Ising model on the square lattice of alternating rows, with J₁, J₁′, J₁″, J₂, J₃′ and J₃″

The infinite square lattice of alternating rows consists of the integer points (x, y), of type A for even y and B for odd y, with metric R² = x² + y². Each site has a spin σ = ±1, and H = Σ J σᵢσⱼ, counting each pair once, with couplings labelled by symmetry class.

class | R² | example | pairs per site
1 | 1 | (0,0) to (0,1), A–B | 1
1′ | 1 | (0,0) to (1,0), A–A | 1/2
1″ | 1 | (0,1) to (1,1), B–B | 1/2
2 | 2 | (0,0) to (1,1), A–B | 2
3′ | 4 | (0,0) to (2,0), A–A, ends share no class-1 neighbours | 1/2
3″ | 4 | (0,−1) to (0,1), B–B, ends share 1 class-1 neighbour | 1/2

Bound the ground-state energy per site, E₀, for (J₁, J₁′, J₁″, J₂, J₃′, J₃″) = (6, 6, 5, 2, 6, 6), (−3, 1, −3, −1, 1, 1), (−3, 2, −3, 1, 3, −2) and (−3, 2, −1, 1, −1, 1).

With spatial averages C = ⟨σᵢσⱼ⟩, the energy per site is E = J₁C₁ + (1/2)J₁′C₁′ + (1/2)J₁″C₁″ + 2J₂C₂ + (1/2)J₃′C₃′ + (1/2)J₃″C₃″. An inequality that holds in every state of a small cluster can be averaged over all the cluster's symmetry images. That makes it a linear constraint on these moments in any configuration, periodic or not. Below, a, b, c, … are the values on a cluster's sites, in order, and brackets give the classes of their pairs. Each step adds a constraint that the last optimum violates, and minimizes E again. The steps were picked from a wider search, with the final certificate known.

For (6, 6, 5, 2, 6, 6), E = 6C₁ + 3C₁′ + (5/2)C₁″ + 4C₂ + 3C₃′ + 3C₃″. Term by term, E ≥ −43/2 at the moments (C₁, C₁′, C₁″, C₂, C₃′, C₃″) = (−1, −1, −1, −1, −1, −1).
On the straight row a (0,−1), b (0,0), c (0,1) [ab, bc in class 1; ac in 3″], ⟨(a+b+c)²⟩ = 3 + 4C₁ + 2C₃″ ≥ 1, as the sum is odd, so L₁ = 1 + 2C₁ + C₃″ ≥ 0. It was −2 at the last optimum; now linear programming gives E ≥ −31/2 at (−1, −1, −1, −1, −1, 1).
On the straight row a (0,0), b (1,0), c (2,0) [ab, bc in 1′; ac in 3′], (a+b+c)² ≥ 1 gives L₂ = 1 + 2C₁′ + C₃′ ≥ 0. It was −2; now E ≥ −25/2 at (−1, 0, −1, −1, −1, 1).
On (0,0), (0,1), (1,1) [ab in 1; bc in 1″; ac in 2], (a+b+c)² ≥ 1 gives L₃ = 1 + C₁ + C₁″ + C₂ ≥ 0. It was −2; now E ≥ −10 at (0, 0, 0, −1, −1, −1).
On (0,−1), (1,0), (0,1) [ab, bc in 2; ac in 3″], (a+b+c)² ≥ 1 gives L₄ = 1 + 2C₂ + C₃″ ≥ 0. It was −2; now E ≥ −17/2 at (0, 0, −1, 0, −1, −1).
The certificate is E + 17/2 = (7/4)L₁ + (3/2)L₂ + (5/2)L₃ + (3/4)L₄ + (3/2)(1 + C₃′) + (1/2)(1 + C₃″), in which no term is negative. From above, a search of periodic cells suggests σ = −1 only where 2x − y ≡ 0, 1, 5, 6 mod 8 (8-site cell). Per cell 4 of 8, 2 of 4, 4 of 4, 8 of 16, 4 of 4 and 4 of 4 pairs are antiparallel, which matches the optimum, so E₀ = −17/2.
Relative to the ordering energy (a uniformly random configuration’s energy minus this one’s), 17/2, the gap went 153%, 82%, 47%, 18%, 0, and dropping one constraint reopens it to 41% (L₁), 35% (L₂), 47% (L₃) or 18% (L₄). As C₂ = (1/2)L₄ − (1/2)(1 + C₃″), any configuration within ε of E₀ has −ε ≤ C₂ ≤ (2/3)ε.

For (−3, 1, −3, −1, 1, 1), E = −3C₁ + (1/2)C₁′ − (3/2)C₁″ − 2C₂ + (1/2)C₃′ + (1/2)C₃″. With L₁ to L₄, E ≥ −15/2 at (1, 0, 1, 1, −1, −1).
On (0,0), (1,0), (0,1) [ac in 1; ab in 1′; bc in 2], (a+b−c)² ≥ 1 gives L₅ = 1 − C₁ + C₁′ − C₂ ≥ 0. It was −1; now E ≥ −7 at (1, 1, 1, 1, −1, −1).
On the sites of L₂, (a−b+c)² ≥ 1 gives L₆ = 1 − 2C₁′ + C₃′ ≥ 0. It was −2; now E ≥ −6 at (1, 1, 1, 1, 1, −1).
On the sites of L₄, (a−b+c)² ≥ 1 gives L₇ = 1 − 2C₂ + C₃″ ≥ 0. It was −2; now E ≥ −11/2 at (1, 0, 1, 0, −1, −1).
On the sites of L₃, (a−b+c)² ≥ 1 gives L₈ = 1 − C₁ − C₁″ + C₂ ≥ 0. It was −1; now E ≥ −5 at (1, 1, 1, 1, 1, 1).
The certificate is E + 5 = (3/2)L₅ + (1/2)L₆ + (1/2)L₇ + (1/2)L₈ + (1 − C₁) + (1 − C₁″). Take σ = +1 everywhere. Per cell 0 of 2, 0 of 1, 0 of 1, 0 of 4, 0 of 1 and 0 of 1 pairs are antiparallel, which matches the optimum, so E₀ = −5.
Relative to the ordering energy, 5, the gap went 50%, 40%, 20%, 10%, 0, and dropping one constraint reopens it to 30% (L₅), 20% (L₆), 20% (L₇) or 10% (L₈). For general couplings the multipliers are (J₁′ + 2J₃′)/2 on L₅, J₃′/2 on L₆, J₃″/2 on L₇, (J₁′ + 4J₂ + 2J₃′ + 2J₃″)/2 on L₈, −J₁ − J₁′ − 2J₂ − 2J₃′ − J₃″ on (1 − C₁) and (−J₁′ − J₁″ − 4J₂ − 2J₃′ − 2J₃″)/2 on (1 − C₁″). Varying J₃″ alone, the proof holds for 1/2 ≤ J₃″ ≤ 2.

For (−3, 2, −3, 1, 3, −2), E = −3C₁ + C₁′ − (3/2)C₁″ + 2C₂ + (3/2)C₃′ − C₃″. With L₁ to L₈, E ≥ −6 at (1, 0, −1, −1, −1, 1).
On (0,0), (2,0), (1,1) [ac, bc in 2; ab in 3′], (a+b+c)² ≥ 1 gives L₉ = 1 + 2C₂ + C₃′ ≥ 0. It was −2; now E ≥ −11/2 at (1, 0, 0, 0, −1, 1).
The certificate is E + 11/2 = (1/2)L₂ + (3/2)L₈ + (1/4)L₉ + (3/2)(1 − C₁) + (3/4)(1 + C₃′) + (1 − C₃″). Take σ = −1 only where x ≡ 0, 1 mod 4 (8-site cell). Per cell 0 of 8, 2 of 4, 2 of 4, 8 of 16, 4 of 4 and 0 of 4 pairs are antiparallel, which matches the optimum, so E₀ = −11/2.
Relative to the ordering energy, 11/2, the gap went 9.1%, 0, and dropping one constraint reopens it to 27% (L₈) or 9.1% (L₉). Dropping just L₂ costs nothing. For general couplings the multipliers are J₁′/4 on L₂, −J₁″/2 on L₈, (J₁″ + 4J₂)/4 on L₉, (J₁″ − 2J₁)/2 on (1 − C₁), (2J₃′ − J₁′ − J₁″ − 4J₂)/4 on (1 + C₃′) and −J₃″/2 on (1 − C₃″). Varying J₂ alone, the proof holds for 3/4 ≤ J₂ ≤ 7/4. Above 7/4 the structure is beaten by σ = −1 only where x ≡ 0 mod 2 (4-site cell), with moments (1, −1, −1, −1, 1, 1).

For (−3, 2, −1, 1, −1, 1), E = −3C₁ + C₁′ − (1/2)C₁″ + 2C₂ − (1/2)C₃′ + (1/2)C₃″. With L₁ to L₉, E ≥ −11/2 at (1, −1, −1, −1, 1, 1).
The certificate is E + 11/2 = (1/2)L₄ + (1/2)L₈ + (5/2)(1 − C₁) + (1 + C₁′) + (1/2)(1 + C₂) + (1/2)(1 − C₃′). Take σ = −1 only where x ≡ 0 mod 2 (4-site cell). Per cell 0 of 4, 2 of 2, 2 of 2, 8 of 8, 0 of 2 and 0 of 2 pairs are antiparallel, which matches the optimum, so E₀ = −11/2.
Relative to the ordering energy, 11/2, dropping one constraint reopens the gap to 18% (L₄) or 18% (L₈). The simpler choice of σ = +1 everywhere has moments (1, 1, 1, 1, 1, 1), so the certificate's nonzero terms are L₄ = 4, 1 + C₁′ = 2 and 1 + C₂ = 2, and it lies (1/2)·4 + 2 + (1/2)·2 = 5 above the lower bound.

The searches whose results were kept took 0.02 s, with candidate clusters and inequalities already listed.